The best shape of cluster for the Hubbard model with correlated hopping on a two-dimensional net with four-rings, 10-rings and five sites per cell at n = 1

Spin-½ electrons move on an infinite two-dimensional lattice with sites A, B, C, D and E in each cell. Each cell's bonds, with the far end's cell offset in brackets, are of three types:
  α: A–B, C–A(1,1)
  β: B–D, B–E, C–D, C–E
  γ: B–C(1,0)
Coordination numbers are 2 for A, D and E, and 4 for B and C.

  H = Σ_bonds [−t T_ij + κ(X_ij + X_ji)] + Σ_sites U d_i,

with T_ij = Σ_σ (c†_iσ c_jσ + h.c.), n_i = n_i↑ + n_i↓, d_i = n_i↑ n_i↓ and X_ij = Σ_σ (c†_iσ c_jσ + h.c.) n_i,−σ. Here t = 1, κ = 0.2 and U = 4. There is n = 1 electron per site, and e is the ground-state energy per site.

Which of these clusters of five sites gives the highest lower bound on e? Sites are named by position, so B10 is site B of cell (1,0).
  (a) B00 C10 A21 B21 D21
  (b) B00 C10 D10 A21 B21
  (c) A00 B00 D00 C10 A21
  (d) A00 B00 B10 C10 D10
  (e) B00 C00 D00 C10 A11
  (f) A00 B00 D00 C10 D10
  (g) A00 B00 C00 D00 C10
  (h) A00 B00 C10 D10 E10
  (i) A00 B00 D00 E00 C10

Bounds are rounded outwards (lower ones down, upper ones up). Gaps come from the printed numbers.

Averaging a ground state over the lattice's symmetries keeps its energy and gives equivalent terms equal means. The equivalent sites are B ~ C and D ~ E. So if a cluster operator h has the same total coefficient, for each type of term, as one cell of H − μ Σ n_i, then 5e − 5μ = ⟨h⟩, which is at least the lowest level λ of h over all sectors of particle number and Sᶻ. Each bound has its own best μ, and a cluster's means refer to a mixture of the lowest states of h with the right density. A cell has two α bonds, four β bonds and one γ bond, so with the sites numbered as listed, equal weights are:
cluster | bonds | shape | weight of a bond (α, β, γ) | of a site (A, B, D)
(a) | α 23 34, β 45, γ 12 | path | 1, 4, 1 | 1, 2/3, 2
(b) | α 24 45, β 23, γ 12 | tree | 1, 4, 1 | 1, 2/3, 2
(c) | α 12 45, β 23, γ 24 | tree | 1, 4, 1 | 1/2, 1, 2
(d) | α 12, β 35 45, γ 24 | path | 2, 2, 1 | 1, 2/3, 2
(e) | α 25, β 13 23, γ 14 | path | 2, 2, 1 | 1, 2/3, 2
(f) | α 12, β 23 45, γ 24 | tree | 2, 2, 1 | 1, 1, 1
(g) | α 12, β 24 34, γ 25 | tree | 2, 2, 1 | 1, 2/3, 2
(h) | α 12, β 34 35, γ 23 | tree | 2, 2, 1 | 1, 1, 1
(i) | α 12, β 23 24, γ 25 | star | 2, 2, 1 | 1, 1, 1

Upper bounds come from trial states. Uncorrelated sites, filled at random so as to minimize just the on-site terms, have energy 0. A Hartree–Fock state in a doubled cell (local spins up to 0.44, hardly any net spin) gives e ≤ −0.4044. Separate strips holding 13/14 of the bonds, in matrix-product states of bond dimension 120, give e ≤ −0.4347. A gap is the distance from a lower bound to −0.4347, relative to the energy 0.4347 gained over the uncorrelated sites.

Each bound is at its best μ. N lists the particle numbers in one optimal mixture, with uncertified probabilities.
cluster | equal weights | optimized weights | gap | N | seconds
(a) | −1.0857 | −1.0506 | 142% | 5 (0.999), others (0.001) | 0.2
(b) | −1.0345 | −0.8208 | 89% | 4 (0.02), 5 (0.98) | 0.3
(c) | −1.0045 | −0.8308 | 91% | 4 (0.129), 5 (0.749), 6 (0.113), 7 (0.005), others (0.004) | 0.3
(d) | −0.8907 | −0.8761 | 102% | 4 (0.01), 5 (0.99) | 0.2
(e) | −0.8487 | −0.8000 | 84% | 4 (0.04), 5 (0.95), 6 (0.01) | 0.3
(f) | −0.9068 | −0.8304 | 91% | 4 (0.010), 5 (0.980), 6 (0.009), others (0.001) | 0.3
(g) | −0.8384 | −0.6996 | 61% | 4 (0.046), 5 (0.936), 6 (0.018) | 0.3
(h) | −0.9068 | −0.9027 | 108% | 5 | 0.1
(i) | −0.7159 | −0.6077 | 40% | 4 (0.115), 5 (0.769), 6 (0.116) | 0.1

Cluster (i) is best either way. Reweighting helps (b) most, by 0.2137.

The weights of (a), at μ = 2.28, round to
  h = −0.73 T_23 − 1.27 T_34 − 4 T_45 − T_12 + 0.21 X_32 + 0.19 X_34 + 0.21 X_23 + 0.19 X_43 + 0.8 X_45 + 0.8 X_54 + 0.4 X_21 + 4 d_3 − 0.18 d_1 + 3.31 d_2 + 4.87 d_4 + 8 d_5 − 2.28 n_3 + 0.46 n_1 − 1.98 n_2 − 3.04 n_4 − 4.56 n_5.
With 0, 1, 2, … electrons the lowest levels are about 0.00, −7.99, −12.34, −15.01, −16.654, −16.653, −15.86, −14.24, −12.37, −8.05, −2.80. The proved minimum gives e ≥ [−16.6543 + 2.28 × 5]/5 ≥ −1.0509. A separate certificate, not shown, has less rounded coefficients, and its own minimum over all particle numbers gives −1.0506.

The weights of (g), at μ = 2.4, round to
  h = −2 T_12 − 2.78 T_24 − 1.22 T_34 − T_25 + 0.4 X_12 + 0.4 X_21 + 0.53 X_24 + 0.27 X_34 + 0.44 X_42 + 0.36 X_43 + 0.2 X_25 + 0.2 X_52 + 4 d_1 + 7.84 d_2 + 0.3 d_3 − 0.14 d_5 + 8 d_4 − 2.4 n_1 − 4.53 n_2 − 0.27 n_3 − 4.8 n_4.
The levels are about 0.00, −7.97, −13.06, −14.98, −15.495, −15.498, −15.499, −15.05, −13.49, −9.34, −4.00. The proved minimum gives e ≥ [−15.4994 + 2.4 × 5]/5 ≥ −0.6999. A separate certificate with less rounded coefficients gives −0.6996.

For (i), at μ = 2.5, h is the sum over rows of the coefficient times the average of the operators.
operators | equal share | mean at equal shares (uncertified) | optimized coefficient, rounded
d_i on B and C, total 8:
  d_2 | 1/2 | 0.16 | 8.14
  d_5 | 1/2 | 0.02 | −0.14
X_ij on γ bonds, total 0.4:
  X_25 | 1/2 | 0.20 | 0.27
  X_52 | 1/2 | 0.22 | 0.13
n_i on B and C, total −5:
  n_2 | 1/2 | 0.96 | −5.03
  n_5 | 1/2 | 1.00 | 0.03
The terms that leave no choice add −2 T_12 − 4(T_23 + T_24)/2 − T_25 + 4 d_1 + 8(d_3 + d_4)/2 + 0.4 X_12 + 0.4 X_21 + 0.8(X_23 + X_24)/2 + 0.8(X_32 + X_42)/2 − 2.5 n_1 − 5(n_3 + n_4)/2.
The levels are about 0.00, −7.54, −12.01, −13.99, −15.536, −15.538, −15.540, −14.33, −13.03, −9.59, −5.00. The proved minimum gives e ≥ [−15.5404 + 2.5 × 5]/5 ≥ −0.6081. A separate certificate with less rounded coefficients gives −0.6077. Equal weights let ⟨d_2⟩ exceed ⟨d_5⟩ by 0.14, and the optimum brings both to about 0.14.

The gap 0.1730 of (i) splits among the terms of H by the difference of their uncertified means:
term | coefficient per site | mean in the bound | in the best trial state | part of the gap
T_ij on α bonds | −0.4 | 0.92414 | 0.80286 | 0.049
T_ij on β bonds | −0.8 | 0.92414 | 0.68649 | 0.190
T_ij on γ bonds | −0.2 | 0.58214 | 0.30990 | 0.054
d_i on A | 0.8 | 0.06322 | 0.07548 | 0.010
d_i on B and C | 1.6 | 0.13842 | 0.09608 | −0.068
d_i on D and E | 1.6 | 0.06322 | 0.06087 | −0.004
X_ij on α bonds with i on A | 0.08 | 0.46159 | 0.40671 | −0.004
X_ij on α bonds with i on B and C | 0.08 | 0.46303 | 0.39610 | −0.005
X_ij on β bonds with i on B and C | 0.16 | 0.46303 | 0.33817 | −0.020
X_ij on β bonds with i on D and E | 0.16 | 0.46159 | 0.34690 | −0.018
X_ij on γ bonds | 0.08 | 0.28370 | 0.15223 | −0.011

Two shapes can share H, each adding its own λ. Pairing (i) with (a), (b), (c), (d), (e), (f), (g) or (h) gains nothing at this precision.

Result: −0.6077 ≤ e ≤ −0.4347, a gap of 40%. The lower bound comes from the separate certificate for cluster (i). The best mean-field energy found, −0.4044, is too high by 0.0303 to 0.2033.

With U and κ set to zero, the optimized bounds become (a) −2.1507, (b) −1.8331, (c) −1.8331, (d) −1.9988, (e) −1.8873, (f) −1.8331, (g) −1.7639, (h) −1.9724 and (i) −1.4423, so the lead is unchanged.